Li₂⁵⁺ along a magnetic field of 2.4e8 T

Nuclei of charges 3 and 3 are fixed on the z axis at −0.15 and 0.15, at distances r₁ and r₂ from the electron. In atomic units the nonrelativistic electron has H = ½(p + A)² − 500 − 3/r₁ − 3/r₂, with A = 500(−y, x, 0), so B = 1000, and the lowest Landau level is at 0. In the 3D continuum, enclose E, the lowest level with L_z = 0.

Bounds, including those on constants and percentages, are rounded outwards (lower ones down, upper ones up), as are the least and greatest depths. Gaps and percentages come from the printed numbers.

A share 0.25 of p²/2 holds the united charge's level n = 1 at −18/0.25, and lowers the Landau level by 500(1 − √0.75) ≈ 67.0, so E ≥ −139.

The Landau level n costs 1000n. Let Vₙ(z) be the attraction's element between levels 0 and n. A unit charge at the origin has V₀ = √500·g, with ζ = √500·|z| and g = √π exp(ζ²) erfc ζ. That peaks at √(500π) ≤ 39.7, where (Vₙ/V₀)² = 1/4, 9/64 and 25/256 for n = 1, 2, 3, and falls as 1/|z| − 0.001/|z|³. On n ≥ 1, a computed matrix norm gives 1/r ≤ 1.61n√B, so the attraction uses at most 6·1.61/√1000 ≤ 0.31 of those levels' cost. Completing the square on them puts E between the lowest levels of the 1D wells V₀ (of all the nuclei) and
  W = V₀ + Y/0.69,  Y = Σ Vₙχₙ over all n ≥ 1.
Freezing z gives χₙ = Vₙ/(1000n), and Schur's test allows the smoothed χₙ = (1000n + ½p_z²)⁻¹Vₙ. The table's Y is summed from unrounded Vₙ.
z | axial attraction | V₀ | V₁ | V₂ | frozen Y | smoothed Y
0 | 40.0 | 38.4 | 1.42 | 0.14 | 0.0020 | 0.0027
0.15 | ∞ | 129 | 59.6 | 45 | 6.2 | 3.2
0.16 | 310 | 104 | 36.8 | 23 | 1.8 | 1.4
0.17 | 159 | 85.8 | 23.7 | 13 | 0.68 | 0.69
0.19 | 83.8 | 63.2 | 10.9 | 4.3 | 0.13 | 0.18
0.23 | 45.4 | 41.1 | 3.22 | 0.70 | 0.011 | 0.017
0.35 | 21.0 | 20.6 | 0.351 | 0.021 | 1.2e-4 | 1.5e-4
0.95 | 6.48 | 6.47 | 0.00805 | 3.2e-5 | 6.5e-8 | 6.5e-8

The nodes of u″ = −q²u, q² = 2(depth + ε), count the levels below ε. Take ε = −62.1 with the frozen W's greatest depth in each step, and ε = −44.4 with V₀'s least. Start from u′(0) = 0, by symmetry, and carry q and u′/u unrounded.
z | greatest | q | final u′/u | least | q | final u′/u
0 to 0.06 | 44.3 | 5.97i | 2.05 | 38.4 | 3.46i | 0.710
0.06 to 0.1 | 59.2 | 2.41i | 2.11 | 44.1 | 0.775i | 0.714
0.1 to 0.12 | 75.4 | 5.16 | 1.51 | 59 | 5.40 | 0.125
0.12 to 0.133 | 93.1 | 7.87 | 0.688 | 74.8 | 7.80 | −0.667
0.133 to 0.145 | 121 | 10.9 | −0.728 | 91.6 | 9.72 | −1.82
0.145 to 0.156 | 138 | 12.3 | −2.43 | 112 | 11.6 | −3.38
0.156 to 0.17 | 117 | 10.5 | −4.12 | 85.7 | 9.09 | −4.77
0.17 to 0.19 | 86.9 | 7.04 | −5.58 | 63.1 | 6.12 | −6.11
0.19 to 0.22 | 63.5 | 1.67 | −6.80 | 45 | 1.10 | −7.53
0.22 to 0.27 | 45.2 | 5.81i | −7.70 | 30.6 | 5.25i | −9.77
Beyond 0.27 the depths 30.7 and 0 add a node if u′/u < −7.92 and −9.42. With 0 and 1 nodes in z > 0, −62.1 ≤ E ≤ −44.4.

With fine steps, and χ₁ to χ_N smoothed and used in the trial f(z)(|0⟩ + Σχₙ|n⟩):
N | lower | upper | gap/binding | seconds
0 | −53.08 | −52.36 | 1.4% | 0.5
1 | −52.96 | −52.61 | 0.66% | 0.5
3 | −52.93 | −52.68 | 0.47% | 0.5
10 | −52.91 | −52.70 | 0.40% | 0.5
40 | −52.91 | −52.71 | 0.38% | 0.5
Relative gaps use the electron's binding energy at the best upper bound, 52.71, or about 1430 eV. The adiabatic approximation, which keeps V₀ alone, has its level between −52.38 and −52.36. So the fine steps account for a gap of at most 0.038%, and that approximation misses between 0.62% and 1.1% of the binding. The binding energy is overstated 2.6 times by the shared kinetic energy.

The adiabatic state has ⟨V₀⟩ ≈ 59.9 and √⟨z²⟩ ≈ 0.160 (uncertified), and rms distance from the axis √(2/1000) ≈ 0.0447.

At spacing R the nuclei repel with 9/R:
R | E from | to | total from | to
0.075 | −80.5 | −79.9 | 39.5 | 40.1
0.15 | −68.4 | −68.0 | −8.4 | −8.0
0.225 | −59.3 | −59.0 | −19.3 | −19.0
0.3 | −53.0 | −52.7 | −23.0 | −22.7
0.45 | −45.4 | −45.2 | −25.4 | −25.2
0.6 | −41.8 | −41.5 | −26.8 | −26.5
1.2 | −38.0 | −37.7 | −30.5 | −30.2
These points don't bracket a minimum. A lone Li²⁺ with L_z = 0 has its lowest level between −35.4 and −35.2, below every total here.